He⁺ in a harmonic wire, m = 2: a two-sided bound from Temple's inequality, and the terms that raise the lower bound

An electron moves at distance r from a charge 2 fixed at the origin, and at distance ρ from the z axis. A harmonic trap centred on the origin has frequency 0 along z and 2 across. E is the lowest level with angular momentum 2 about the z axis. In atomic units
  H = −∇²/2 + V, with V = 2ρ² − 2/r.
The task is to bound E from both sides, without a basis set. Proved bounds are rounded outwards at each step, starting from unrounded values. The window and the final percentages come from the printed energies, and a number after “at most” is rounded up.

The configurations are 0 ≤ ρ ≤ r. The lowest state is unique and has no nodes beyond those that its symmetry forces, so it is χ times a function of r and ρ, where χ = (x + iy)². As ∇²χ = 0, ∇²(χf) = χΔf, where Δf = ∇²f + 2∇χ·∇f/χ. Then
  |∇r|² = 1, |∇ρ|² = 1, ∇r·∇ρ = ρ/r, Δr = 6/r, Δρ = 5/ρ.

Let E₁ be the next level among states of this form, or the start of their continuum if there is none. On these states (H − E)(H − E₁) ≥ 0, as no level lies between. For a trial state with mean ⟨H⟩ < E₁ and variance σ² = ⟨H²⟩ − ⟨H⟩², that gives
  ⟨H⟩ − σ²/(E₁ − ⟨H⟩) ≤ E ≤ ⟨H⟩ (Temple's inequality).
E₁ may be replaced by a proved lower bound that is still above ⟨H⟩, but not by a variational estimate, which is too high. So first bound E₁ from below.

Share the kinetic energy between K = −κ∇²/2 − 2/r and L = −η²∇²/2 + 2ρ², with κ + η² = 1.
Take K first. This is hydrogen-like, with levels −2/(κn²), and among all states with this symmetry there is one with n = 3 below those with n = 4. So its two lowest levels are at least K₀ = −2/(9κ) and K₁ = −1/(8κ).
Now take L. This is an oscillator with frequencies 2η across the axis and 0 along it. Motion along the axis is free, so the spectrum is continuous from its lowest point. So its two lowest levels are at least L₀ = 6η and L₁ = 6η.
By Weyl's inequality, E₁ is at least K₁ + L₀ and at least K₀ + L₁. Scan η from 0 to 0.95 in steps of 0.05. Some of the results, including the best, are:
  η | K₁ + L₀ | K₀ + L₁
  0 | −0.125 | −0.223
  0.3 | 1.662 | 1.555
  0.6 | 3.404 | 3.252
  0.9 | 4.742 | 4.230
The best is η = 0.9, which proves E₁ ≥ 4.742.

So use E₁ ≥ 4.742. Now take ψ = χP exp(−S). For any function g,
  H(χg exp(−S)) = χ(Wg + ∇S·∇g − Δg/2) exp(−S), with W = V + ΔS/2 − |∇S|²/2.
The variance is the mean square of Hψ/ψ − ⟨H⟩, the deviation of the local energy. Each round shows how much of it lies in a few regions, but chooses its term by scanning a fixed list of 19 terms for P and 3 for S, with S limited to three terms in all. A constant in a denominator is tried at two values, and the better is used. Terms are ranked by the lower bound that they give, or by ⟨H⟩ if they give none. The best term, one of the next four, the one with the lowest ⟨H⟩ and a few drawn at random are shortlisted and optimized more thoroughly, and the best of them is kept. A large variational calculation, which is no part of the proof, is done first to set the regions and the constants, to measure gains and to judge when to stop.
The tables below are only computed. Those of the shortlists use unrounded values, and leave out near-ties with the best. For each state that is kept, P is optimized again after S is rounded, and ⟨H⟩ and σ² are enclosed by quadrature with rigorous error bounds.

Start with S = 2.8r and P = 1. The local energy is
  W = 6.4/r − 3.92 + 2ρ²,
so its mean and variance follow from those of its terms, which are shown rounded:
  term | mean | covariances with the terms so far
  1/r | 0.933333 | 0.1742
  ρ² | 1.53061 | −0.3571, 1.562
Then ⟨H⟩ ≈ 5.1146 and σ² ≤ 4.25. As ⟨H⟩ is above 4.742, this gives no lower bound yet.

Round 1. Of four regions, which may overlap, those with the most variance are:
  region | probability | share of σ² | mean deviation there
  r < 0.8 | 17% | 47% | 2.2
  ρ < 0.6 | 9% | 46% | 3.2
  ρ > 1.5 | 20% | 31% | 1.3
With S = αr, some shortlisted terms for P have these values of ∇S·∇g − Δg/2:
  g = r² − ρ²: −1 + 2αr − 2αρ²/r
  g = ρ²/(5 + r²): −6/(5 + r²) + 2αρ²/(r(5 + r²)) + 11ρ²/(5 + r²)² − 2αrρ²/(5 + r²)² − 4r²ρ²/(5 + r²)³
With all the parameters optimized again for each shortlisted term:
  term | its coefficient | ⟨H⟩ | σ² | lower bound
  ρ² in S | 0.81 | 4.619 | 0.0608 | 4.13
  r² − ρ² in S | 0.00000029 | 5.114 | 4.27 | none
  r² − ρ² in P | 1.1 | 4.976 | 4.11 | none
  ρ²/(5 + r²) in P | −1.6 | 4.811 | 2.18 | none
Keep ρ² in S. Rounded, S = 0.86r + 0.81ρ² and P = 1.
Then ⟨H⟩ ≈ 4.6180 and σ² ≤ 0.0611. Temple's correction is at most 0.0611/0.123 ≤ 0.497, which proves 4.121 ≤ E ≤ 4.619.

Round 2. Of four regions, which may overlap, those with the most variance are:
  region | probability | share of σ² | mean deviation there
  r > 2 | 16% | 43% | 0.34
  ρ < 0.6 | 5% | 18% | 0.37
  ρ > 1.5 | 14% | 32% | 0.14
With S = αr + βρ², some shortlisted terms for P have these values of ∇S·∇g − Δg/2:
  g = ρ⁴/r²: −16ρ²/r² + 11ρ⁴/r⁴ + 2αρ⁴/r³ + 8βρ⁴/r² − 4βρ⁶/r⁴
With all the parameters optimized again for each shortlisted term:
  term | its coefficient | ⟨H⟩ | σ² | lower bound
  r² in S | 0.22 | 4.5896 | 0.00507 | 4.556
  ρ⁴/r² in P | 0.27 | 4.5990 | 0.0321 | 4.375
Keep r² in S. Rounded, S = 0.57r + 0.69ρ² + 0.217r² and P = 1.
Then ⟨H⟩ ≈ 4.58960 and σ² ≤ 0.00508. Temple's correction is at most 0.00508/0.152 ≤ 0.0335, which proves 4.5560 ≤ E ≤ 4.5896.

Round 3. Of four regions, which may overlap, those with the most variance are:
  region | probability | share of σ² | mean deviation there
  r > 2 | 7% | 44% | −0.04
  ρ < 0.6 | 5% | 18% | 0.05
  ρ > 1.5 | 13% | 15% | 0.029
With S = αr + βρ² + γr², some shortlisted terms for P have these values of ∇S·∇g − Δg/2:
  g = r: −3/r + α + 2βρ²/r + 2γr
  g = ρ⁶/r⁵: −30ρ⁴/r⁵ + 30ρ⁶/r⁷ + αρ⁶/r⁶ + 12βρ⁶/r⁵ − 10βρ⁸/r⁷ + 2γρ⁶/r⁵
  g = rρ²: −6r − 5ρ²/r + 3αρ² + 4βrρ² + 2βρ⁴/r + 6γrρ²
With all the parameters optimized again for each shortlisted term:
  term | its coefficient | ⟨H⟩ | σ² | lower bound
  r in P | no gain (meaning under about 1% of what is left to gain)
  ρ²/(0.5 + r) in P | 0.19 | 4.58831 | 0.00131 | 4.5798
  ρ⁶/r⁵ in P | 0.027 | 4.58889 | 0.00364 | 4.5651
  rρ² in P | −0.020 | 4.58882 | 0.00256 | 4.5721
Keep ρ²/(0.5 + r) in P. Rounded, S = 0.69r + 0.77ρ² + 0.156r² and P = 1 + 0.19ρ²/(0.5 + r).
Then ⟨H⟩ ≈ 4.588307 and σ² ≤ 0.00132. Temple's correction is at most 0.00132/0.153 ≤ 0.00863, which proves 4.57967 ≤ E ≤ 4.58831.

Round 4. Of four regions, which may overlap, those with the most variance are:
  region | probability | share of σ² | mean deviation there
  r > 2 | 8% | 53% | −0.007
  ρ < 0.6 | 5% | 10% | −0.027
  ρ > 1.5 | 13% | 22% | −0.004
With S = αr + βρ² + γr², some shortlisted terms for P have these values of ∇S·∇g − Δg/2:
  g = rρ⁴: −16rρ² − 7ρ⁴/r + 5αρ⁴ + 8βrρ⁴ + 2βρ⁶/r + 10γrρ⁴
  g = ρ⁴/r²: −16ρ²/r² + 11ρ⁴/r⁴ + 2αρ⁴/r³ + 8βρ⁴/r² − 4βρ⁶/r⁴ + 4γρ⁴/r²
  g = ρ⁴/r: −16ρ²/r + 6ρ⁴/r³ + 3αρ⁴/r² + 8βρ⁴/r − 2βρ⁶/r³ + 6γρ⁴/r
  g = r²ρ²: −6r² − 11ρ² + 4αrρ² + 4βr²ρ² + 4βρ⁴ + 8γr²ρ²
  g = ρ²: −6 + 2αρ²/r + 4βρ² + 4γρ²
  g = r²: −7 + 2αr + 4βρ² + 4γr²
With all the parameters optimized again for each shortlisted term:
  term | its coefficient | ⟨H⟩ | σ² | lower bound
  rρ⁴ in P | −0.00082 | 4.58831 | 0.00117 | 4.5807
  ρ⁴/r² in P | 0.043 | 4.58801 | 5.82×10⁻⁴ | 4.5842
  ρ⁴/r in P | 0.053 | 4.58798 | 7.03×10⁻⁴ | 4.5834
  r²ρ² in P | −0.0036 | 4.58822 | 9.31×10⁻⁴ | 4.5822
  ρ² in P | −0.11 | 4.58812 | 7.82×10⁻⁴ | 4.5830
  r² in P | 0.053 | 4.58831 | 0.00111 | 4.5811
Keep ρ⁴/r² in P, although ρ⁴/r in P gives a lower ⟨H⟩. Rounded, S = 0.71r + 0.81ρ² + 0.138r² and P = 1 + 0.19ρ²/(0.5 + r) + 0.044ρ⁴/r².
Then ⟨H⟩ ≈ 4.588000 and σ² ≤ 5.83×10⁻⁴. Temple's correction is at most 5.83×10⁻⁴/0.153 ≤ 0.00382, which proves 4.58418 ≤ E ≤ 4.58801.

Round 5. Of four regions, which may overlap, those with the most variance are:
  region | probability | share of σ² | mean deviation there
  r > 2 | 8% | 50% | 0.001
  ρ < 0.6 | 5% | 20% | −0.007
  ρ > 1.5 | 13% | 21% | 0.002
With S = αr + βρ² + γr², some shortlisted terms for P have these values of ∇S·∇g − Δg/2:
  g = r³: −12r + 3αr² + 6βrρ² + 6γr³
  g = ρ⁴/r³: −16ρ²/r³ + 15ρ⁴/r⁵ + αρ⁴/r⁴ + 8βρ⁴/r³ − 6βρ⁶/r⁵ + 2γρ⁴/r³
With all the parameters optimized again for each shortlisted term:
  term | its coefficient | ⟨H⟩ | σ² | lower bound
  ρ⁶/r⁵ in P | −0.021 | 4.587950 | 3.82×10⁻⁴ | 4.58547
  r²ρ² in P | −0.0029 | 4.588004 | 4.47×10⁻⁴ | 4.58510
  r³ in P | 0.013 | 4.587931 | 5.02×10⁻⁴ | 4.58467
  ρ⁴/r in P | −0.011 | 4.588021 | 5.63×10⁻⁴ | 4.58436
  ρ⁴/r³ in P | −0.043 | 4.587941 | 3.15×10⁻⁴ | 4.58590
Keep ρ⁴/r³ in P, although r³ in P gives a lower ⟨H⟩. Rounded, S = 0.736r + 0.837ρ² + 0.128r² and P = 1 + 0.247ρ²/(0.5 + r) + 0.084ρ⁴/r² − 0.043ρ⁴/r³.
Then ⟨H⟩ ≈ 4.587942 and σ² ≤ 3.17×10⁻⁴. Temple's correction is at most 3.17×10⁻⁴/0.154 ≤ 0.00206, which proves 4.58588 ≤ E ≤ 4.58795.
Only five rounds were planned, so stop here.

The window is 0.0021 wide, at most 0.15% of the binding energy below the continuum for this symmetry at 6. The large variational calculation gives E ≈ 4.58781 and E₁ ≤ 5.564 (computed). So 93% of the window lies below E, and a better bound on E₁ could cut Temple's correction by at most 85%.